Flux 0 or π in the Hubbard model on a chain with four-rings and five sites per cell

Spin-½ electrons move on an infinite one-dimensional lattice with sites A, B, C, D and E in each cell. Each cell's bonds, with the far end's cell offset in brackets, are of three types:
  α: A–B, A–D
  β: B–C, B–E, C–D, D–E
  γ: E–C(1)
Coordination numbers are 2 for A, and 3 for B, C, D and E.

  H = −Σ_bonds t T_ij + Σ_sites U d_i,

with T_ij = Σ_σ (c†_iσ c_jσ + h.c.), n_i = n_i↑ + n_i↓ and d_i = n_i↑ n_i↓. Here t = 1 and U = 6. In a second model t has the opposite sign on A–B, in every cell. Which has the lower ground-state energy per site e, at n = 1/5, 2/5, 4/5, 1 and 6/5 electrons per site?

Bounds are rounded outwards (lower ones down, upper ones up). Gaps come from the printed numbers.

Only the product of signs around a ring matters. The mean diagonal element of the k-th power of the matrix −t_ij sums closed walks of k steps. For k = 2 to 6 it is 2.8, 0, 18, 0 and 125.2 in the first model, and 2.8, 0, 11.6, 0 and 58 in the second, so rings of four sites tell them apart.

Lower bounds come from Anderson's argument. In a symmetry-averaged state equivalent terms have equal means, so one cell of H − μ Σ n_i has the same mean as any cluster operator h with the same total coefficient for each type of term. That mean is at least the lowest level of h over all particle numbers. The equivalent sites are B ~ D and C ~ E. In the second model the symmetries may change signs of c, so within a type a hopping on a reversed bond counts with a minus sign. The coefficients are optimized on the sites A0 B0 E0 C1, and then on A0 B0 C0 D0 E0 B1 C1 D1, there with T_ij and S_i·S_j allowed on further pairs (S_i the spin at i), in 12 s a point. Sites are named by position, so B1 is site B of cell 1. Upper bounds are from matrix-product states of bond dimension up to 56. The gap between the two is given relative to the energy that the upper bound gains over uncorrelated sites, filled at random so as to minimize just the on-site terms.

For the first model at n = 4/5, with sites numbered from 1 as listed, the coefficients on four sites, at μ = 0.98, round to
  h = −2 T_12 − 4 T_23 − T_34 + 6 d_1 + 12 d_2 + 11.15 d_3 + 0.85 d_4 − 0.98 n_1 − 1.96 n_2 − 1.67 n_3 − 0.29 n_4.
With 0, 1, 2, … electrons the lowest levels are about 0.00, −6.30, −9.61, −10.144, −10.148, −9.06, −4.21, 6.15, 20.20. The proved minimum gives e ≥ [−10.1484 + 0.98 × 4]/5 ≥ −1.246. A separate certificate, not shown, has less rounded coefficients, and its own minimum over all particle numbers gives −1.245.

The table's other lower bounds, including all those on 8 sites, come from separate certificates that are not shown. Unless stated otherwise, what follows uses the better lower bound in each row.
n | model | lower bound, 4 sites | lower bound, 8 sites | upper bound | uncorrelated sites | gap
1/5 | first | −0.572 | −0.545 | −0.527 | 0 | 3.4%
1/5 | second | −0.572 | −0.479 | −0.457 | 0 | 4.8%
2/5 | first | −1.027 | −0.910 | −0.893 | 0 | 1.9%
2/5 | second | −1.027 | −0.770 | −0.739 | 0 | 4.2%
4/5 | first | −1.245 | −0.765 | −0.727 | 0 | 5.2%
4/5 | second | −1.245 | −0.875 | −0.829 | 0 | 5.5%
1 | first | −0.964 | −0.516 | −0.494 | 0 | 4.5%
1 | second | −0.964 | −0.601 | −0.570 | 0 | 5.4%
6/5 | first | −0.045 | 0.435 | 0.473 | 1.200 | 5.2%
6/5 | second | −0.045 | 0.325 | 0.371 | 1.200 | 5.5%

The second energy minus the first lies, at
  n = 1/5: between −0.479 + 0.527 = 0.048 and −0.457 + 0.545 = 0.088, so the first model is lower.
  n = 2/5: between −0.770 + 0.893 = 0.123 and −0.739 + 0.910 = 0.171, so the first model is lower.
  n = 4/5: between −0.875 + 0.727 = −0.148 and −0.829 + 0.765 = −0.064, so the second model is lower.
  n = 1: between −0.601 + 0.494 = −0.107 and −0.570 + 0.516 = −0.054, so the second model is lower.
  n = 6/5: between 0.325 − 0.473 = −0.148 and 0.371 − 0.435 = −0.064, so the second model is lower.
The 4-site bound has no ring in it, so it cannot tell the models apart. By continuity the two energies cross between n = 2/5 and 4/5.